Delsarte–Yudin bounds for 28 pure states on ℂP³ with the frame potential (1 − r²)^(3/2)

N = 28 pure states of a system with 4 levels act as classical particles. Unit vectors x and y have the distance r = √(1 − |⟨x,y⟩|²). The energy E sums (1 − r²)^(3/2) over all 378 pairs, and E₀ is its minimum. Particles may coincide.

Bounds are rounded outwards (lower ones down, upper ones up). Gaps and the slack on the trial come from the printed bounds.

With t = |⟨x,y⟩|², a pair has f(t) = t^(3/2). The zonal polynomials of ℂP³ are P₁ = (4t − 1)/3, P₂ = (15t² − 10t + 1)/6, P₃ = (56t³ − 63t² + 18t − 1)/10, P₄ = (210t⁴ − 336t³ + 168t² − 28t + 1)/15, P₅ = (792t⁵ − 1650t⁴ + 1200t³ − 360t² + 40t − 1)/21, … By the addition theorem, each structure factor S_k = 1 + (1/14) Σ_pairs P_k(t) is a sum of squares. For h = Σ c_k P_k,
E = 392 c₀ − 14 h(1) + Σ_pairs (f − h) + 14 Σ_(k≥1) c_k S_k,
so E₀ ≥ 392 c₀ − 14 h(1) if h ≤ f and c₁, c₂, … ≥ 0. Numerically f = 0.152 + 0.623 P₁ + 0.269 P₂ − 0.0639 P₃ + 0.0310 P₄ − 0.0189 P₅ + 0.0129 P₆ + … The negative P₃ term rules out h = f.

Linear programs find h, and interval arithmetic proves h ≤ f. The dual optimum (uncertified) gives a particle w partners at each contact point t, and its first negative S_k shows the least degree worth trying next.
degree | t (w) with w ≥ 0.01 | f(t) | lower bound | next S_k ≤ −0.002 (k ≤ 14) | seconds
1 | 0.222 (27) | 0.105 | 39.59 | S₂ = −1.2 | 0.06
2 | 0.2 (26.3), 1 (0.75) | 0.089, 1 | 43.370 | – | 0.06

The best of 300 descents puts the particles on 21 sites, to within r = 0.02: 7 sites holding 2 and 14 sites holding 1. Between sites t runs from 0.063 to 0.8. Its S_k start 0.0032, 0.070, 2.6, 1.1, 1.4, 1.7. Its verified energy gives 43.370 ≤ E₀ ≤ 43.995. Random positions average 57.60, so the correlation energy (the amount that the upper bound saves) is 13.61. Relative to the correlation energy, the gap is 32% at degree 1 and 4.6% at 2.

A short certificate is exactly
h = 0.14629 + 0.62 P₁ + 0.2337 P₂,
with h ≤ f proved on 9 subintervals. It has h(1) = 0.99999 against f(1) = 1, so E₀ ≥ 43.345. Its slack on the trial is 0.650. From unrounded values, the S_k supply 39.7% of that, including S₁ (4.3%) and S₂ (35.4%). The table shares out the rest, assigning the trial's pairs to the nearest local minimum of f − h.
t | P₁, P₂ | f | h | pairs | share of slack
0.2 | −0.067, −0.067 | 0.08944 | 0.08938 | 368 | 53.7%
1 | 1, 1 | 1.00000 | 0.99999 | 10 | 6.6%

The same h gives E₀ ≥ 0.073145N² − 0.499995N for every N.
N | lower | trial's sites × occupancy | upper
26 | 36.446 | 26×1 | 37.086
27 | 39.822 | 4×2 + 19×1 | 40.511
28 | 43.345 | 7×2 + 14×1 | 43.995
29 | 47.015 | 9×2 + 11×1 | 47.590
30 | 50.830 | 13×2 + 4×1 | 51.295

Must particles come close? If all pairs have r ≥ r₀, h ≤ f is only needed there, and degree 14 gives E ≥ 43.566 for r₀ = 0.4, E ≥ 43.698 for r₀ = 0.5 and E ≥ 43.890 for r₀ = 0.6. The upper bound isn't exceeded, so this decides nothing.